Envelope bounds from Coulomb and oscillator tangents

A particle in three dimensions has H = −∇² + V with V = r^(3/2)/2 (ħ²/2m = 1). E(n, ℓ) is the level with n radial nodes and angular momentum ℓ. Enclose E(0, 4), E(1, 2) and E(1, 5).

Bounds are rounded outwards (lower ones down, upper ones up). Percentage gaps come from the rounded numbers as printed.

Here V′ = 3√r/4, and
  (r²V′)′ = 15r^(3/2)/8 ≥ 0
  (V′/r)′ = −3/(8r^(3/2)) ≤ 0
So V is convex in −1/r and concave in r². It lies above each tangent A − Z/r, with levels A − Z²/(2n + 2ℓ + 2)², and below each tangent B + ω²r², with levels B + ω(4n + 2ℓ + 3).

E(0, 4). The best Coulomb contact solves r³V′ = 50, near r = 3.32. At r = 81/25, Z = r²V′ = 177147/12500 and A = V + rV′ = 729/100, so E ≥ 729/100 − (177147/125000)² > 5.28. For the oscillator r³V′ = 121/2 near 3.51. At r = 121/36, ω² = V′/(2r) = 9/44 and B = V − rV′/2 = 1331/1728, so E ≤ 1331/1728 + 11√(9/44) < 5.75.

E(1, 2). The best Coulomb contact solves r³V′ = 32, near r = 2.92. At r = 25/9, Z = r²V′ = 3125/324 and A = V + rV′ = 625/108, so E ≥ 625/108 − (3125/2592)² > 4.33. For the oscillator r³V′ = 121/2 near 3.51. At r = 81/25, ω² = V′/(2r) = 5/24 and B = V − rV′/2 = 729/1000, so E ≤ 729/1000 + 11√(5/24) < 5.75.

E(1, 5). The best Coulomb contact solves r³V′ = 98, near r = 4.02. At r = 4, Z = r²V′ = 24 and A = V + rV′ = 10, so E ≥ 10 − (12/7)² = 346/49 > 7.06. For the oscillator r³V′ = 289/2 near 4.50. At r = 121/25, ω² = V′/(2r) = 15/88 and B = V − rV′/2 = 1331/1000, so E ≤ 1331/1000 + 17√(15/88) < 8.35.

The bounds, and their gap as a share of the state's kinetic energy, are
level | lower | upper | numerical (uncertified) | kinetic energy (uncertified) | gap
E(0, 4) | 5.28 | 5.75 | 5.687 | 2.44 | 19%
E(1, 2) | 4.33 | 5.75 | 5.593 | 2.40 | 59%
E(1, 5) | 7.06 | 8.35 | 8.191 | 3.51 | 37%